The order of the levels of the cosh potential

In the continuum in three dimensions, H = −∇² + V(r) (ħ = 1, mass ½), with V(r) = 8 cosh(r). A level's label starts with its number of radial nodes plus one. In what order do the lowest levels come, and how short a proof does each step have?

Bounds are rounded outwards (lower ones down, upper ones up), and each staircase's heights away from the curve that it bounds, sometimes with an extra margin. Gaps between levels come from the printed numbers.

At a fixed energy ε, the reduced radial function obeys w″ = Qw, with Q = ℓ(ℓ + 1)/r² + (V − ε). By Sturm's theorem its zeros count the sector's levels below ε, and raising Q can only remove zeros. So a staircase above Q can prove that one level is below ε, and a staircase below Q that the next is above. The table lists consecutive levels from a validated integration, with the running number of states, not counting spin. It then gives the uncertified kinetic energy, the gap to the next level, between the middles of their intervals and relative to the lower one's kinetic energy, a separating ε, and the fewest steps found for the two staircases, with at most 60 each and round radii.

level | E between | states | ⟨T⟩ | gap | ε | steps
1s | 14.297 and 14.298 | 1 | 3.29 | 133% | 16 | 5 + 2
1p | 18.679 and 18.680 | 4 | 5.66 | 80% | 21 | 8 + 3
1d | 23.201 and 23.202 | 9 | 8.16 | 2.7% | – | none found
2s | 23.422 and 23.423 | 10 | 8.37 | 53% | 26 | 6 + 4
1f | 27.856 and 27.857 | 17 | 10.8 | 3.3% | – | none found
2p | 28.214 and 28.215 | 20 | 11.1 | 40% | 31 | 12 + 5
1g | 32.637 and 32.638 | 29 | 13.5 | 3.6% | – | none found
2d | 33.126 and 33.127 | 34 | 14.0 | 1.5% | – | none found
3s | 33.336 and 33.337 | 35 | 14.2 | – | – | –

Three of these pairs of staircases are written out below. On a step of height ±k², let a be k times its length. Then y = w′/w becomes k(y + k tanh a)/(k + y tanh a) for +k², and k(y − k tan a)/(k + y tan a) for −k². w starts at zero, and the last step adds a zero if it's entered with y < −k. A wall is an infinitely high step, which starts w at zero or ends the count. Each row gives the radius where a step ends, its height (proved in interval arithmetic), a, the new y and the zeros so far. The proof itself uses unrounded a and y.

For 1p < 21, Q = 2/r² − 21 + 8 cosh(r), and a staircase above Q must give at least one zero:
r | height | a | y | zeros
0.22 | wall | – | ∞ | 0
0.41 | 28.52 | 1.015 | 6.956 | 0
0.6 | −0.42 | 0.1231 | 2.953 | 0
1.1 | −5.96 | 1.221 | −0.8654 | 0
1.35 | −3.43 | 0.4630 | −2.334 | 0
1.6 | 0.41 | 0.1601 | −5.300 | 0
2.2 | 15.96 | 2.397 | 4.496 | 1
∞ | wall | – | – | 1

For 1d > 21, Q = 6/r² − 21 + 8 cosh(r), and a staircase below Q must give no zeros:
r | height | a | y | zeros
0.6 | 5.15 | 1.362 | 2.588 | 0
1.65 | −2.73 | 1.735 | −1.485 | 0
∞ | 2.79 | – | k ≈ 1.670 | 0

For 2s < 26, Q = 8 cosh(r) − 26, and a staircase above Q must give at least two zeros:
r | height | a | y | zeros
0.62 | −16.4 | 2.511 | −5.545 | 0
1.3 | −10.2 | 2.172 | −0.2509 | 1
1.55 | −6.3 | 0.6275 | −2.233 | 1
1.8 | −1.1 | 0.2622 | −5.868 | 1
2.35 | 16.4 | 2.227 | 4.598 | 2
∞ | wall | – | – | 2

For 1f > 26, Q = 12/r² − 26 + 8 cosh(r), and a staircase below Q must give no zeros:
r | height | a | y | zeros
0.75 | 5.69 | 1.789 | 2.522 | 0
1.6 | −3.22 | 1.525 | −1.157 | 0
1.9 | −0.7 | 0.2510 | −2.126 | 0
∞ | 4.66 | – | k ≈ 2.159 | 0

For 2p < 31, Q = 2/r² − 31 + 8 cosh(r), and a staircase above Q must give at least two zeros:
r | height | a | y | zeros
0.16 | wall | – | ∞ | 0
0.3 | 55.3 | 1.041 | 9.554 | 0
0.43 | −0.4 | 0.08222 | 4.233 | 0
0.57 | −11.4 | 0.4727 | 1.527 | 0
1.15 | −15.5 | 2.283 | 11.04 | 1
1.45 | −12 | 1.039 | 0.8018 | 1
1.6 | −9.5 | 0.4623 | −0.6499 | 1
1.75 | −6.6 | 0.3854 | −1.886 | 1
1.9 | −3.1 | 0.2641 | −3.324 | 1
2.1 | 2.7 | 0.3286 | −7.828 | 1
2.55 | 20.9 | 2.057 | 5.178 | 2
∞ | wall | – | – | 2

For 1g > 31, Q = 20/r² − 31 + 8 cosh(r), and a staircase below Q must give no zeros:
r | height | a | y | zeros
0.81 | 10.25 | 2.593 | 3.238 | 0
1.05 | −0.03 | 0.04157 | 1.817 | 0
1.75 | −3.6 | 1.328 | −1.201 | 0
2.05 | −0.76 | 0.2615 | −2.272 | 0
∞ | 5.34 | – | k ≈ 2.311 | 0